Pair creation of bosons on a graph of five sites and seven bonds

The a are boson annihilation operators. Enclose the lowest eigenvalue E₀ of
  (a) H = 7a₁†a₁ + 7a₂†a₂ + 7a₃†a₃ + 6a₄†a₄ + 6a₅†a₅ − (2a₁a₂ + 2a₁a₃ − 2a₂a₃ − a₂a₄ + 2a₂a₅ + 2a₃a₄ − a₃a₅ + h.c.)
  (b) H = 9a₁†a₁ + 10a₂†a₂ + 10a₃†a₃ + 5a₄†a₄ + 9a₅†a₅ + (a₁a₂ + a₁a₃ + 2a₂a₃ + a₂a₄ + a₂a₅ + a₃a₄ + a₃a₅ + h.c.)
  (c) H = 14a₁†a₁ + 14a₂†a₂ + 14a₃†a₃ + 14a₄†a₄ + 14a₅†a₅ + (a₁a₂ + a₁a₃ + 2a₂a₃ + 4a₂a₄ + 4a₂a₅ + 4a₃a₄ + 4a₃a₅ + h.c.)

Bounds are rounded outwards (lower ones down, upper ones up). Percentages come from the rounded numbers as printed.

(a) Write |A|² for A†A, and share each pair term between the squares of its two sites:
  |6a₁ − a₂† − a₃†|² = 2 + 36a₁†a₁ + a₂†a₂ + a₃†a₃ − (6a₁a₂ + 6a₁a₃ − a₃†a₂ + h.c.)
  |−2a₁† + 12a₂ + 2a₃† + a₄† − 2a₅†|² = 13 + 4a₁†a₁ + 144a₂†a₂ + 4a₃†a₃ + a₄†a₄ + 4a₅†a₅ − (24a₁a₂ + 4a₃†a₁ + 2a₄†a₁ − 4a₅†a₁ − 24a₂a₃ − 12a₂a₄ + 24a₂a₅ − 2a₄†a₃ + 4a₅†a₃ + 2a₅†a₄ + h.c.)
  |−2a₁† + 2a₂† + 12a₃ − 2a₄† + a₅†|² = 13 + 4a₁†a₁ + 4a₂†a₂ + 144a₃†a₃ + 4a₄†a₄ + a₅†a₅ − (4a₂†a₁ + 24a₁a₃ − 4a₄†a₁ + 2a₅†a₁ − 24a₂a₃ + 4a₄†a₂ − 2a₅†a₂ + 24a₃a₄ − 12a₃a₅ + 2a₅†a₄ + h.c.)
  |a₂† − 2a₃† + 10a₄|² = 5 + a₂†a₂ + 4a₃†a₃ + 100a₄†a₄ − (2a₃†a₂ − 10a₂a₄ + 20a₃a₄ + h.c.)
  |−2a₂† + a₃† + 10a₅|² = 5 + 4a₂†a₂ + a₃†a₃ + 100a₅†a₅ − (2a₃†a₂ + 20a₂a₅ − 10a₃a₅ + h.c.)
Subtracting these from H with weights 1/6, 1/24, 1/24, 1/20, 1/20 leaves R, where
  120R = −230 + 80a₁†a₁ + 50a₂†a₂ + 50a₃†a₃ + 95a₄†a₄ + 95a₅†a₅ + (20a₂†a₁ + 20a₃†a₁ − 10a₄†a₁ − 10a₅†a₁ + 4a₃†a₂ + 20a₄†a₂ − 10a₅†a₂ − 10a₄†a₃ + 20a₅†a₃ + 20a₅†a₄ + h.c.).
The quadratic part of 120R is (5/4)|8a₁ + 2a₂ + 2a₃ − a₄ − a₅|² + (3/20)|6a₂ − 2a₃ + 25a₄ + 5a₅|² + (2/5)|−2a₂ + 4a₃ + 15a₅|² + (2/19)|19a₂ + 2a₃|² + (714/19)|a₃|², so E₀ ≥ −23/12 ≥ −1.9167.

For an upper bound, take (15 + 2a₁†a₂† + 2a₁†a₃† − 2a₂†a₃† − a₂†a₄† + 2a₂†a₅† + 2a₃†a₄† − a₃†a₅†)|0⟩. With amplitudes v₀ and vᵢⱼ, pair couplings g and frequencies ω, the energy is 2v₀Σ gᵢⱼvᵢⱼ + Σ (ωᵢ + ωⱼ)vᵢⱼ² over the squared norm. So ⟨H⟩ = [30·(−22) + 14·4 + 14·4 + 14·4 + 13 + 13·4 + 13·4 + 13]/247 = −362/247 ≤ −1.4655.

Hence −1.9167 ≤ E₀ ≤ −1.4655, a gap of 31% of the trial energy's depth below the vacuum (at 0). Numerically (uncertified) E₀ ≈ −1.7856, so the upper bound has 71% of the slack.

(b) Take
  |16a₁ + a₂† + a₃†|² = 2 + 256a₁†a₁ + a₂†a₂ + a₃†a₃ + (16a₁a₂ + 16a₁a₃ + a₃†a₂ + h.c.)
  |a₁† + 18a₂ + 2a₃† + a₄† + a₅†|² = 7 + a₁†a₁ + 324a₂†a₂ + 4a₃†a₃ + a₄†a₄ + a₅†a₅ + (18a₁a₂ + 2a₃†a₁ + a₄†a₁ + a₅†a₁ + 36a₂a₃ + 18a₂a₄ + 18a₂a₅ + 2a₄†a₃ + 2a₅†a₃ + a₅†a₄ + h.c.)
  |a₁† + 2a₂† + 18a₃ + a₄† + a₅†|² = 7 + a₁†a₁ + 4a₂†a₂ + 324a₃†a₃ + a₄†a₄ + a₅†a₅ + (2a₂†a₁ + 18a₁a₃ + a₄†a₁ + a₅†a₁ + 36a₂a₃ + 2a₄†a₂ + 2a₅†a₂ + 18a₃a₄ + 18a₃a₅ + a₅†a₄ + h.c.)
  |a₂† + a₃† + 8a₄|² = 2 + a₂†a₂ + a₃†a₃ + 64a₄†a₄ + (a₃†a₂ + 8a₂a₄ + 8a₃a₄ + h.c.)
  |a₂† + a₃† + 16a₅|² = 2 + a₂†a₂ + a₃†a₃ + 256a₅†a₅ + (a₃†a₂ + 16a₂a₅ + 16a₃a₅ + h.c.)
Subtracting these from H with weights 1/32, 1/36, 1/36, 1/16, 1/32 leaves R, where
  72R = −46 + 68a₁†a₁ + 55a₂†a₂ + 55a₃†a₃ + 68a₄†a₄ + 68a₅†a₅ − (4a₂†a₁ + 4a₃†a₁ + 4a₄†a₁ + 4a₅†a₁ + 9a₃†a₂ + 4a₄†a₂ + 4a₅†a₂ + 4a₄†a₃ + 4a₅†a₃ + 4a₅†a₄ + h.c.).
Its quadratic part is diagonally dominant, hence nonnegative, so E₀ ≥ −23/36 ≥ −0.6389.

For an upper bound, take (16 − a₁†a₂† − a₁†a₃† − 2a₂†a₃† − a₂†a₄† − a₂†a₅† − a₃†a₄† − a₃†a₅†)|0⟩. So ⟨H⟩ = [32·(−10) + 19 + 19 + 20·4 + 15 + 19 + 15 + 19]/266 = −67/133 ≤ −0.5037.

Hence −0.6389 ≤ E₀ ≤ −0.5037, a gap of 27% of the trial energy's depth below the vacuum (at 0). Numerically E₀ ≈ −0.5615, so the lower bound has 57% of the slack.

(c) Take
  |26a₁ + a₂† + a₃†|² = 2 + 676a₁†a₁ + a₂†a₂ + a₃†a₃ + (26a₁a₂ + 26a₁a₃ + a₃†a₂ + h.c.)
  |a₁† + 24a₂ + 2a₃† + 4a₄† + 4a₅†|² = 37 + a₁†a₁ + 576a₂†a₂ + 4a₃†a₃ + 16a₄†a₄ + 16a₅†a₅ + (24a₁a₂ + 2a₃†a₁ + 4a₄†a₁ + 4a₅†a₁ + 48a₂a₃ + 96a₂a₄ + 96a₂a₅ + 8a₄†a₃ + 8a₅†a₃ + 16a₅†a₄ + h.c.)
  |a₁† + 2a₂† + 24a₃ + 4a₄† + 4a₅†|² = 37 + a₁†a₁ + 4a₂†a₂ + 576a₃†a₃ + 16a₄†a₄ + 16a₅†a₅ + (2a₂†a₁ + 24a₁a₃ + 4a₄†a₁ + 4a₅†a₁ + 48a₂a₃ + 8a₄†a₂ + 8a₅†a₂ + 96a₃a₄ + 96a₃a₅ + 16a₅†a₄ + h.c.)
  |a₂† + a₃† + 6a₄|² = 2 + a₂†a₂ + a₃†a₃ + 36a₄†a₄ + (a₃†a₂ + 6a₂a₄ + 6a₃a₄ + h.c.)
  |a₂† + a₃† + 6a₅|² = 2 + a₂†a₂ + a₃†a₃ + 36a₅†a₅ + (a₃†a₂ + 6a₂a₅ + 6a₃a₅ + h.c.)
Subtracting these from H with weights 1/52, 1/48, 1/48, 1/3, 1/3 leaves R, where
  312R = −909 + 299a₁†a₁ + 384a₂†a₂ + 384a₃†a₃ + 416a₄†a₄ + 416a₅†a₅ − (13a₂†a₁ + 13a₃†a₁ + 52a₄†a₁ + 52a₅†a₁ + 214a₃†a₂ + 52a₄†a₂ + 52a₅†a₂ + 52a₄†a₃ + 52a₅†a₃ + 208a₅†a₄ + h.c.).
Its quadratic part is diagonally dominant, hence nonnegative, so E₀ ≥ −303/104 ≥ −2.9135.

For an upper bound, take (16 − a₁†a₂† − a₁†a₃† − a₂†a₃† − 2a₂†a₄† − 2a₂†a₅† − 2a₃†a₄† − 2a₃†a₅†)|0⟩. So ⟨H⟩ = [32·(−36) + 28 + 28 + 28 + 28·4 + 28·4 + 28·4 + 28·4]/275 = −124/55 ≤ −2.2545.

Hence −2.9135 ≤ E₀ ≤ −2.2545, a gap of 29% of the trial energy's depth below the vacuum (at 0). Numerically E₀ ≈ −2.7813, so the upper bound has 80% of the slack.